Closing an energy window from both sides: 6 electrons in 7 orbitals of the molecule F[SiH2]F with its Si–F3 bond stretched to 3.60 Å

The molecule F₂H₂Si (SMILES F[SiH2]F, with its heavy atoms numbered from the left), with its Si–F3 bond stretched from 1.59 to 3.60 Å. Bond lengths in Å: F1–Si 1.59; Si–H4 1.44. We keep 6 electrons in 7 localized RHF/cc-pVDZ orbitals, and freeze the other 28. Filled in the mean field: 1 = σ(F1–Si), 2 = σ(Si–H4), 3 = σ(Si–F3). Empty: 4 = sp(F1) − sp(Si), 5 = σ*(Si–H4), 6 = outer σ(Si–F3), 7 = outer σ(Si–H4). Outer orbitals lie beyond the valence shells.

H = Σ h_pq E_pq + ½ Σ (pq|rs)(E_pq E_rs − δ_qr E_ps), where E_pq = a_p†a_q + b_p†b_q, and a and b annihilate up and down electrons. Our bounds are for this finite model, defined by these rounded integrals, with h_pq = h_qp, (pq|rs) = (qp|rs) = (rs|pq) and all others zero. Repulsion integrals under 15 were replaced by their mean field. All energies are in millihartree.
h11 = −3158, h22 = −2194, h33 = −1632, h44 = −1704, h55 = −1567, h66 = −453, h77 = −1037, h12 = −78, h13 = −8, h14 = −113, h15 = 6, h17 = 40, h23 = 7, h24 = 56, h25 = −48, h26 = 25, h27 = 172, h34 = 49, h35 = −22, h36 = 164, h37 = −28, h45 = 129, h46 = −40, h47 = 61, h56 = 4, h57 = 2, h67 = −154
(11|11) = 960, (11|22) = 280, (11|33) = 157, (11|44) = 444, (11|55) = 312, (11|66) = 179, (11|77) = 254, (22|22) = 598, (22|33) = 160, (22|44) = 303, (22|55) = 510, (22|66) = 187, (22|77) = 476, (33|33) = 662, (33|44) = 219, (33|55) = 170, (33|66) = 566, (33|77) = 159, (44|44) = 375, (44|55) = 309, (44|66) = 225, (44|77) = 254, (55|55) = 483, (55|66) = 191, (55|77) = 415, (66|66) = 515, (66|77) = 178, (77|77) = 426
(14|14) = 69, (24|24) = 20, (25|25) = 117, (27|27) = 87, (34|34) = 44, (36|36) = 136, (45|45) = 26, (46|46) = 19, (57|57) = 32, (67|67) = 20
(11|14) = 150, (11|15) = −50, (11|17) = −40, (11|24) = −28, (11|25) = 44, (11|27) = −23, (11|34) = −49, (11|45) = −41, (11|46) = 39, (11|47) = −65, (11|57) = 27, (22|14) = −19, (22|15) = 22, (22|23) = −15, (22|25) = −69, (22|26) = −25, (22|27) = −125, (22|34) = −33, (22|35) = 34, (22|46) = 19, (22|56) = −18, (22|67) = 52, (33|25) = 15, (33|34) = 116, (33|35) = −47, (33|36) = −164, (33|37) = 28, (33|45) = −18, (33|46) = −68, (33|56) = 19, (33|67) = −76, (44|25) = 42, (44|27) = −30, (44|34) = −39, (44|46) = 16, (44|47) = −26, (44|57) = 16, (55|15) = 17, (55|25) = −68, (55|26) = −17, (55|27) = −77, (55|34) = −34, (55|35) = 31, (55|46) = 18, (55|56) = −16, (55|67) = 39, (66|25) = 15, (66|34) = 88, (66|35) = −36, (66|36) = −135, (66|37) = 24, (66|45) = −15, (66|46) = −56, (66|56) = 16, (66|67) = −62, (77|25) = −74, (77|27) = −74, (77|34) = −21, (77|35) = 25, (77|57) = −16, (77|67) = 41
(14|15) = −19, (14|17) = −22, (24|45) = 18, (26|27) = 15, (27|57) = −24, (34|35) = −16, (34|36) = −49, (34|46) = −21, (34|67) = −21, (35|36) = 18, (36|37) = −22, (36|46) = 35, (36|67) = 24

We want a narrow window on the energy E of the lowest singlet. Is the lower bound or the trial state more at fault? The variational 2-RDM (two-electron reduced density matrix) lower bound, or bootstrap, is a semidefinite program. Its unknowns are the one- and two-body moments (expectation values), and it minimizes ⟨H⟩ under conditions that the true state meets. The moments that it finds, the minimizer, need not be those of any state. They can be taken real, and averaged over spin rotations. We start with the sum rules ⟨N⟩ = 6, ⟨E_pq N⟩ = 6⟨E_pq⟩ and ⟨S²⟩ = 0, and with ⟨O†O⟩ ≥ 0 for every O that removes two electrons (the P condition), adds two (Q) or moves one (G). At each step we try further conditions, going on to larger ones, up to a limit, if none gains much. We shortlist them by their results, and from that list keep the cheapest that gains at least two thirds as much as the best. We then try some larger trial states, and take the smallest that would gain more than that condition did. As if full CI were out of reach, we allow at most 416 coefficients.

For orbital 1, say, α1 = a1†a1, β1 = b1†b1, α1′ = 1 − α1, n1 = E11, m1 = 2 − n1, S1 is its spin, and z1 projects on zero occupation. A configuration lists the number of electrons in each orbital. The upper bound comes from a cheap configuration-interaction (CI) trial state, here CI in the configurations 2220000, 2020200, 2200020, 2020002, 2201010, 0222000, 2202000, 2200011 and 2201100, at −9389.240. Its main configurations, with their weights rounded down, are 2220000 98.2%, 2020200 0.73%, 2200020 0.29%, 2201010 0.23%, 2202000 0.19%, 2020002 0.16%. We start from the minimizer's likeliest configuration, and add others, now and later, in order of their gains in perturbation theory. Numbers are computed in floating point unless they are called proved. Proved bounds are rounded outwards. Unproved energies and gains can be off by 1 in their last digit, as we round them so that they add up. Working uses the printed numbers, an expectation value given without working uses the unrounded moments, and a 0 may be a small number rounded.

Step 1. P, Q and G give −9394.133, which leaves a gap of 4.893. We show a few of the moments, rounded, in units of 10⁻⁵. We mostly pick ones that differ a lot from the trial state's, or that a test below depends on.
moment | meaning | trial state | minimizer
m3 | holes in σ(Si–F3) | 1579 | 3158
n4 | electrons in orbital 4 | 819 | 2217
z1 | σ(F1–Si) empty | 71 | 124
S3·S4 | spin correlation of σ(Si–F3) and orbital 4 | 0 | −477
E43 | an electron from σ(Si–F3) to orbital 4 | 0 | −9971
E43² | a pair from σ(Si–F3) to orbital 4 | −8837 | −12741
E41m2 | an electron from σ(F1–Si) to orbital 4, times holes in σ(Si–H4) | 0 | −233
Against the trial state, the minimizer changes the terms of H that move no electrons by +11.93. Among the others, it saves most on moving an electron from σ(Si–F3) to orbital 4 (−2.84), then a pair from σ(Si–F3) to orbital 4 (−1.72), then an electron from σ(Si–F3) to outer σ(Si–F3) (−1.45).
With K = n4 + n5 + n6 + n7 electrons excited, ⟨K(K − 1)⟩/⟨K⟩ would be 1 for double excitations alone. It is 1.00 in the trial state and 1.58 in the minimizer, whose excitations come in larger bunches.

Erdahl's T1 condition is ⟨O†O + OO†⟩ ≥ 0 for any sum O of products of three annihilators. The three-body terms cancel. T2 is like T1, but for products of a creator followed by two annihilators. The negative eigenvalues of the whole T1 matrix, over spin orbitals, add up to −2193 in those units, with most weight on products of the orbitals 146 (8%), 346 (6%), 224 (6%) and 145 (6%). Those of T2 add up to −16346, led by 2†15 (3%), 5†25 (3%), 5†35 (3%) and 2†25 (2%).

To find the numbered tests, we scan thousands of simple inequalities at the minimizer, and pick a few that it breaks, favouring short ones with a large estimated gain.

(1) This tests the amplitude for moving an electron from σ(F1–Si) to orbital 4 with the T2 operators u = b1†a1a2, v = b1†a2a4 and w = b1†a2a5, writing (u,v) for ⟨u†v + vu†⟩.
(u,u) = ⟨α1β1′α2 + α1′β1α2′⟩ = ⟨β1′ − α1′β1′ + α1′α2′ − β1′α2′⟩ = 130 − 124 + 87 − 91 = 2
(v,v) = ⟨β1′α2α4 + β1α2′α4′⟩ = ⟨α2′ − β1′α2′ + β1′α4 − α2′α4⟩ = 1060 − 91 + 117 − 292 = 794
(w,w) = ⟨β1′α2α5 + β1α2′α5′⟩ = ⟨α2′ − β1′α2′ + β1′α5 − α2′α5⟩ = 1060 − 91 + 90 − 812 = 247
(u,v) = ⟨−a4†a1β1′ + a4†a1α2′⟩ = −14 + (−59) = −73
(u,w) = ⟨−a5†a1β1′ + a5†a1α2′⟩ = −(−3) + 24 = 27
(v,w) = ⟨a5†a4β1′ − a5†a4α2′⟩ = −6 − (−49) = 43
For O = 12u + v − w, (O,O) = 144(2) + 794 + 247 + 24(−73) − 24(27) − 2(43) = −1157, which is impossible. The trial state gives 1135. Mixing in 1157/2292 ≈ 50% of the trial state would repair it, so alone it can close at most that much of the gap.

T2′ extends T2 by letting each of its two squares add its own single annihilators, on any of the same orbitals, to O. Braces limit O to some orbitals. Three sets in braces give the orbitals for each of O's three factors. Doublet or quartet limits O to that spin. We can ask that a few orbitals have a positive reduced density matrix, with only the electron numbers and spins that the other orbitals can complete. Its higher moments are new unknowns, shared with any other condition on those orbitals.
A condition's cost is its number of Lagrange multipliers: one for an equation or inequality, and r(r + 1)/2 for each spin block with r rows, which makes 3724 for P, Q and G. Its least eigenvalue is that of its matrix at the current minimizer, in the moments' units, with a row for each distinct product of operators. Its gain is the rise in the bound when we add it and solve again. A density matrix has a row for each allowed state. Higher moments are chosen to make the least eigenvalue as large as possible, even where kept conditions share them.
To search for good orbitals for a type of condition, we estimate the gains of many choices, solve with up to three of the most promising, and list the best. Other candidates may just take the orbitals of a numbered test. In all we solve with 22 conditions, and list 9.
condition | cost | least eigenvalue | gain
(1) alone | 1 | – | 0.026
T2 on {1}†{2}{1,4,5} | 27 | −8.2 | 0.026
density matrix of {2,4,5} | 105 | −11 | 0.112
T1 on {3,4,5,6} | 220 | −23 | 0.033
quartet T2 on {1,2,4,5} | 300 | −55 | 0.077
T1 on {3,4,5,6,7} | 875 | −48 | 0.125
density matrix of {2,4,5,7} | 902 | −4.2 | 0.355
T1 on {1,3,6}{3,4,5,6}{1,4,5,6,7} | 1901 | −63 | 0.183
T2′ on {1,2,5,6}†{2,4}{1,2,4,5} | 1921 | −52 | 0.109
We keep the density matrix of {2,4,5,7}, and the gap falls to 4.538.

We can also lower the upper bound. The trial state has 9 coefficients, one for each spin-adapted configuration, and we try some with more.
trial state | coefficients | fall in energy
the same CI with 2211000, 2200110, 2020011 and 0221100 added | 13 | 2.312
multireference CISD (up to two electrons moved from 2220000, 2020200 or 2200020) | 202 | 3.751
CI with at most two singly occupied orbitals | 245 | 3.816
CISDT (up to three electrons moved from 2220000) | 255 | 3.526
We move to the same CI with 2211000, 2200110, 2020011 and 0221100 added, at −9391.552, and the gap falls to 2.226.

Step 2.
moment | meaning | trial state | minimizer
m3 | holes in σ(Si–F3) | 2433 | 3067
n4 | electrons in orbital 4 | 1561 | 2085
m1n4 | holes in σ(F1–Si) times electrons in orbital 4 | 318 | 441
m1n5 | holes in σ(F1–Si) times electrons in σ*(Si–H4) | 22 | 262
E43 | an electron from σ(Si–F3) to orbital 4 | −8065 | −9829
⟨K(K − 1)⟩/⟨K⟩ is 1.22, against 0.92 in the trial state.

The negative eigenvalues of T1 add up to −1865, led by 145 (19%), 236 (11%), 146 (11%) and 226 (6%). Those of T2 add up to −10795, led by 5†36 (4%), 4†26 (3%), 5†26 (3%) and 3†16 (3%).

(2) X = α4 + α5 − α1′ takes integer values, so X(X − 1) ≥ 0.
⟨½X(X − 1)⟩ = ⟨α1′ − α1′α4 − α1′α5 + α4α5⟩ = 123 − 111 − 65 + 25 = −28, which is impossible. The trial state gives 0.

We solve with 17 conditions, and list 9.
condition | cost | least eigenvalue | gain
(2) alone | 1 | – | 0.009
(2) for every choice of orbitals | 35 | – | 0.009
T1 on {1,3,4,5} | 220 | −48 | 0.035
density matrix of {3,5,6,7} | 902 | −1.8 | 0.151
quartet T2 on {3,4,5,6,7} | 1275 | −59 | 0.173
T1 on {1,3,6}{3,4,5,6}{1,4,5,6,7} | 1901 | −62 | 0.151
quartet T2 on {2,3,4,5,6,7} | 4095 | −69 | 0.252
T2 on {3,4,5,6,7}†{1,5,6}{3,4,5,6} | 6085 | −56 | 0.111
all of T1 | 6958 | −89 | 0.354
We keep quartet T2 on {2,3,4,5,6,7}, and the gap falls to 1.974.

trial state | coefficients | fall in energy
the same CI with 0221001, 2022000, 2210100 and 2000220 added | 17 | 0.822
CI with no singly occupied orbital (DOCI) | 35 | −6.335
CI with a fixed number of electrons in each group of orbitals (2 in {1,7}, 2 in {2,5}, 2 in {3,4}, 0 in {6}) | 37 | −19.028
CISD (up to two electrons moved from 2220000) | 91 | 1.069
We move to the same CI with 0221001, 2022000, 2210100 and 2000220 added, at −9392.374, and the gap falls to 1.152.

Step 3.
moment | meaning | trial state | minimizer
m3 | holes in σ(Si–F3) | 2595 | 3039
n4 | electrons in orbital 4 | 1673 | 2057
z2 | σ(Si–H4) empty | 940 | 1023
E21 | an electron from σ(F1–Si) to σ(Si–H4) | 0 | 164
E52² | a pair from σ(Si–H4) to σ*(Si–H4) | −16926 | −17569
Against the trial state, the minimizer changes the terms of H that move no electrons by +4.31. Among the others, it saves most on moving a pair from σ(Si–H4) to σ*(Si–H4) (−0.75), then an electron from σ(Si–F3) to orbital 4 (−0.66), then a pair from σ(Si–F3) to orbital 4 (−0.49).

The negative eigenvalues of T1 add up to −490, led by 146 (16%), 145 (11%), 136 (6%) and 255 (5%). Those of T2 add up to −2867, led by 3†14 (4%), 3†16 (4%), 1†12 (3%) and 2†23 (3%).

(3) This tests the amplitude for moving an electron from σ(F1–Si) to σ(Si–H4) with the T2 operators u = b1†a1a2 and v = b2†a1a2.
(u,u) = ⟨α1β1′α2 + α1′β1α2′⟩ = ⟨β1′ − α1′β1′ + α1′α2′ − β1′α2′⟩ = 118 − 110 + 17 − 21 = 4
(v,v) = ⟨α1α2β2′ + α1′α2′β2⟩ = ⟨β2′ + α1′α2′ − α1′β2′ − α2′β2′⟩ = 1039 + 17 − 21 − 1023 = 12
(u,v) = ⟨−b2†b1 + b2†b1α1′ + b2†b1α2′⟩ = −82 + 7 + 53 = −22
For O = u + v, (O,O) = 4 + 12 + 2(−22) = −28, which is impossible. The trial state gives 0.

Three-positivity is ⟨O†O⟩ ≥ 0 for every O with terms of degree one and three, with the three-body moments as new unknowns.
We solve with 9 conditions, and list 7.
condition | cost | least eigenvalue | gain
T2 on {1,2} | 39 | −14 | 0.006
quartet T1 | 630 | −12 | 0.020
three-positivity on {1,2,4} | 1094 | −18 | 0.024
density matrices of {1,2,4,5} and {1,2,4,7} | 1804 | −0.70 | 0.144
all of T1 | 6958 | −26 | 0.191
T2′ on {1,3,4,5,6}†{1,2,3,4}{1,2,3,4,5,6} | 17363 | −47 | 0.117
T2′ on {2,4,5,6,7}†{1,2,3,4,6,7}{1,2,3,4,5,6,7} | 37950 | −40 | 0.287
We keep T2′ on {2,4,5,6,7}†{1,2,3,4,6,7}{1,2,3,4,5,6,7}, and the gap falls to 0.865.

trial state | coefficients | fall in energy
the same CI with 2001210 and 2020101 added | 19 | 0.108
the same CI with 2001210, 2020101, 1120200 and 2002200 added | 21 | 0.207
multireference CISD (up to two electrons moved from 2220000 or 2020200) | 148 | 0.555
CISDT (up to three electrons moved from 2220000) | 255 | 0.392
We move to multireference CISD (up to two electrons moved from 2220000 or 2020200), at −9392.929, and the gap falls to 0.310.

We stop here, as the conditions have grown too costly.

These three additions cost 42947. Leaving out each addition in turn would lose 0.000, 0.004 and 0.287. So the density matrix of {2,4,5,7} could now be dropped. For comparison, with the last trial state, P, Q and G would leave 0.643 with all of T1 at a cost of 6958, or 0.216 with all of T2′ at a cost of 74781.

For the conditions that we kept, the Lagrange multipliers write H as a constant plus terms with nonnegative expectation values (a sum-of-squares certificate, too long to print). Rounding them and the trial state, checking in exact arithmetic and rounding the result outwards proves −9393.240 ≤ E ≤ −9392.929.
Evaluating the certificate in the trial state shows where the remaining gap is, rounded so as to add up: 0.014 in P, 0.064 in Q, 0.042 in G, 0.010 in quartet T2 on {2,3,4,5,6,7} and 0.180 in T2′ on {2,4,5,6,7}†{1,2,3,4,6,7}{1,2,3,4,5,6,7}. The other condition has under 0.001. Full CI, which is affordable here, gives −9393.123, so 0.194 of the gap is the trial state's own error.